The low levels of He₄H₂⁹⁺ as a piece of the body-centred cubic lattice

Nuclei 1–6, of charges 2, 1, 2, 2, 1, 2, are fixed at (0,0,0), (1,1,1), (1,1,3), (2,2,0), (2,2,2) and (3,3,3), in units of 0.8/√3. An electron in ℝ³, at distances r₁, …, r₆ from them, has H = −½Δ − 2/r₁ − 1/r₂ − 2/r₃ − 2/r₄ − 1/r₅ − 2/r₆ in atomic units. Which levels lie below −5.12, and in what order?

Bounds are rounded outwards (lower ones down, upper ones up). Gaps come from the printed bounds.

The point group C₂h makes the sites within {1,6}, {2,5} and {3,4} equivalent. Its 4 symmetry sectors are named here by a function that belongs to each, about the centroid, (s) being the invariant one. The second level of (s) is called 2(s). One s orbital on each of the 6 sites spans 3×(s) and 3×(z), and the 18 p orbitals span 6×(s), 6×(z), 3×(x−y) and 3×(x²−y²).

The table gives the distances Rᵢⱼ and, from their unrounded values, the potential of the other charges Zⱼ and ⟨H⟩ (rounded up) in each nucleus's own 1s orbital.
site | to 1 | to 2 | to 3 | to 4 | to 5 | to 6 | Σ Zⱼ/Rᵢⱼ | 1s energy
1 | 0 | 0.8 | 1.53 | 1.31 | 1.6 | 2.4 | 5.54 | −7.36
2 | 0.8 | 0 | 0.924 | 0.8 | 0.8 | 1.6 | 9.67 | −7.10
3 | 1.53 | 0.924 | 0 | 1.53 | 0.8 | 1.31 | 6.47 | −8.21

By Birman–Schwinger, the levels below −(3.2)²/2 are as many as the eigenvalues above 3.2 of Σ ZᵢPᵢₙ/n, where Zᵢ is site i's charge and Pᵢₙ projects on its shell n of Sturmians (hydrogen orbitals with exponent 3.2) in the inner product of −½Δ + 5.12. Past shell N, replacing 1/n by 0 can only lower that count, and by 1/(N+1) only raise it. The larger count is finite once 10/(N+1) < 3.2, from N = 3 on. Interval arithmetic gives these numbers of levels in each sector, and of states in all:
N | (s) | (z) | (x−y) | others | states | time
2 | ≥1 | ≥0 | ≥0 | ≥0 | ≥1 | 20 ms
3 | 1–5 | 2–4 | 0–1 | 0 | 3–10 | 50 ms
4 | 1–3 | 2–3 | 1 | 0 | 4–7 | 60 ms
6 | 2–3 | 2 | 1 | 0 | 5–6 | 0.1 s
8 | 3 | 2 | 1 | 0 | 6 | 0.4 s
So exactly 6 states, not counting spin, lie below −5.12.

Moving the exponent from 3.2 until a count changes encloses each level E.
level | N=4 (0.3 s) | N=8 (0.8 s) | N=12 (5.7 s) | functions | last gap/(−E)
1(s) | [−9.88, −9.25] | [−9.756, −9.711] | [−9.745, −9.730] | 1092 | 0.2%
2(s) | [−7.29, −4.95] | [−6.62, −6.40] | [−6.565, −6.502] | 1092 | 1%
3(s) | [−5.76, −4.21] | [−5.334, −5.251] | [−5.315, −5.293] | 1092 | 0.4%
1(z) | [−8.33, −6.93] | [−8.01, −7.91] | [−7.985, −7.953] | 1092 | 0.4%
2(z) | [−7.89, −6.56] | [−7.54, −7.42] | [−7.507, −7.474] | 1092 | 0.4%
1(x−y) | [−5.94, −5.45] | [−5.877, −5.866] | [−5.8749, −5.8733] | 858 | 0.03%
Of 11 pairs of levels in different sectors, these columns order 7, 11 and 11. N = 12 proves 1(s) < 1(z) < 2(z) < 2(s) < 1(x−y) < 3(s).

The first excitation, to 1(z), costs between 1.74 and 1.80.

With all lengths times 2, N = 12 gives 1(s) in [−5.682, −5.637], 1(z) in [−5.316, −5.223], 2(z) in [−5.02, −4.90], 2(s) in [−4.90, −4.74], 1(x−y) in [−3.7918, −3.7892] and 3(s) in [−4.41, −4.29]. So on the way 1(x−y) crosses 3(s).